Sobolev-type inequalities for a cubic-plus-quartic potential on the line

(a) A particle on the line has H = −d²/dx² + V with V = 2x⁴ + |x|³/2 (ħ²/2m = 1). E₀ is its lowest energy. Bound E₀ from below by integrals over the classically allowed region.
(b) As in (a), with V = 2x⁴ + 2|x|³.
(c) As in (a), with V = 2x⁴ + 9|x|³.

Bounds are rounded outwards (lower ones down, upper ones up), and integrals are rounded up. Gaps and percentages come from the rounded numbers as printed.

(a) The ground state has no node, so work among even states. By symmetry all formulas are written for x > 0.

On the line, a well −v binds with energy at most κ², where κ^(2p − 1) = Cₚ∫vᵖ, C₁ = 1/2, C₂ = 3/16 and C₃ = 5/36 (Keller's sharp form of Sobolev's inequality). V increases, so with μ = V(R) it is at least μ − v, where v = μ − V on |x| < R and 0 elsewhere.

With x = Rs, μ − V = a(1 − s⁴) + b(1 − s³), where a = 2R⁴ and b = R³/2. With Iₚ = ∫vᵖ over (0, R), E₀ ≥ μ − (2CₚIₚ)^(2/(2p − 1)).

I₁ = R(4a/5 + 3b/4) = 8R⁵/5 + 3R⁴/8. At R = 0.8, with each term rounded up, that is at most 0.5243 + 0.1536 = 0.6779, so E₀ ≥ 2·0.8⁴ + (1/2)·0.8³ − (0.6779)² > 0.615.

I₂ = R(32a²/45 + 27ab/20 + 9b²/14) = 128R⁹/45 + 27R⁸/20 + 9R⁷/56. At R = 1.1, with each term rounded up, that is at most 6.708 + 2.894 + 0.314 = 9.916, so E₀ ≥ 2·1.1⁴ + (1/2)·1.1³ − ((3/8)·9.916)^(2/3) > 1.193.

I₃ = R(128a³/195 + 113a²b/60 + 2781ab²/1540 + 81b³/140) = 1024R¹³/195 + 113R¹²/30 + 2781R¹¹/3080 + 81R¹⁰/1120. At R = 1.2, with each term rounded up, that is at most 56.19 + 33.59 + 6.71 + 0.45 = 96.94, so E₀ ≥ 2·1.2⁴ + (1/2)·1.2³ − ((5/18)·96.94)^(2/5) > 1.278.

Upper bound. The mean energy of any trial state is at least E₀. The state ψ = e^(−a²x²/2) has ⟨xⁿ⁺²⟩/⟨xⁿ⟩ = (n + 1)/(2a²) and ⟨x⟩ = 1/(√π·a), and kinetic energy a²/2. So ⟨H⟩ = a²/2 + 3/(2a⁴) + 1/(2√π·a³), which has a minimum near a = 1.39, and a = 4/3 gives E₀ ≤ 8/9 + 243/512 + 27/(128√π) < 1.483.

So 1.278 ≤ E₀ ≤ 1.483, a gap of 14% of the zero-point energy. Numerically (uncertified) E₀ ≈ 1.4483. On the same scale the lower bounds 0.615, 1.193 and 1.278 miss it by 58%, 18% and 12%, and the upper by 2.4%.

(b) With x = Rs, μ − V = a(1 − s⁴) + b(1 − s³), where a = 2R⁴ and b = 2R³.

I₁ = R(4a/5 + 3b/4) = 8R⁵/5 + 3R⁴/2. At R = 0.7, with each term rounded up, that is at most 0.269 + 0.3602 = 0.6292, so E₀ ≥ 2·0.7⁴ + 2·0.7³ − (0.6292)² > 0.770.

I₂ = R(32a²/45 + 27ab/20 + 9b²/14) = 128R⁹/45 + 27R⁸/5 + 18R⁷/7. At R = 1, with each term rounded up, that is at most 2.85 + 5.4 + 2.58 = 10.83, so E₀ ≥ 2 + 2 − ((3/8)·10.83)^(2/3) > 1.454.

I₃ = R(128a³/195 + 113a²b/60 + 2781ab²/1540 + 81b³/140) = 1024R¹³/195 + 226R¹²/15 + 5562R¹¹/385 + 162R¹⁰/35. At R = 1.1, with each term rounded up, that is at most 18.2 + 47.3 + 41.3 + 12.1 = 118.9, so E₀ ≥ 2·1.1⁴ + 2·1.1³ − ((5/18)·118.9)^(2/5) > 1.539.

Upper bound. The state ψ = e^(−a²x²/2) has ⟨xⁿ⁺²⟩/⟨xⁿ⟩ = (n + 1)/(2a²) and ⟨x⟩ = 1/(√π·a), and kinetic energy a²/2. So ⟨H⟩ = a²/2 + 3/(2a⁴) + 2/(√π·a³), which has a minimum near a = 1.49, and a = 3/2 gives E₀ ≤ 9/8 + 8/27 + 16/(27√π) < 1.756.

So 1.539 ≤ E₀ ≤ 1.756, a gap of 13% of the zero-point energy. Numerically (uncertified) E₀ ≈ 1.7344. On the same scale the lower bounds 0.770, 1.454 and 1.539 miss it by 56%, 16% and 11%, and the upper by 1.2%.

(c) With x = Rs, μ − V = a(1 − s⁴) + b(1 − s³), where a = 2R⁴ and b = 9R³.

I₁ = R(4a/5 + 3b/4) = 8R⁵/5 + 27R⁴/4. At R = 0.6, with each term rounded up, that is at most 0.1245 + 0.8748 = 0.9993, so E₀ ≥ 2·0.6⁴ + 9·0.6³ − (0.9993)² > 1.204.

I₂ = R(32a²/45 + 27ab/20 + 9b²/14) = 128R⁹/45 + 243R⁸/10 + 729R⁷/14. At R = 0.8, with each term rounded up, that is at most 0.39 + 4.08 + 10.93 = 15.4, so E₀ ≥ 2·0.8⁴ + 9·0.8³ − ((3/8)·15.4)^(2/3) > 2.208.

I₃ = R(128a³/195 + 113a²b/60 + 2781ab²/1540 + 81b³/140) = 1024R¹³/195 + 339R¹²/5 + 225261R¹¹/770 + 59049R¹⁰/140. At R = 1, with each term rounded up, that is at most 5.3 + 67.8 + 292.6 + 421.8 = 787.5, so E₀ ≥ 2 + 9 − ((5/18)·787.5)^(2/5) > 2.370.

Upper bound. The state ψ = e^(−a²x²/2) has ⟨xⁿ⁺²⟩/⟨xⁿ⟩ = (n + 1)/(2a²) and ⟨x⟩ = 1/(√π·a), and kinetic energy a²/2. So ⟨H⟩ = a²/2 + 3/(2a⁴) + 9/(√π·a³), which has a minimum near a = 1.79, and a = 7/4 gives E₀ ≤ 49/32 + 384/2401 + 576/(343√π) < 2.639.

So 2.370 ≤ E₀ ≤ 2.639, a gap of 10% of the zero-point energy. Numerically (uncertified) E₀ ≈ 2.6141. On the same scale the lower bounds 1.204, 2.208 and 2.370 miss it by 54%, 16% and 9.3%, and the upper by 0.95%.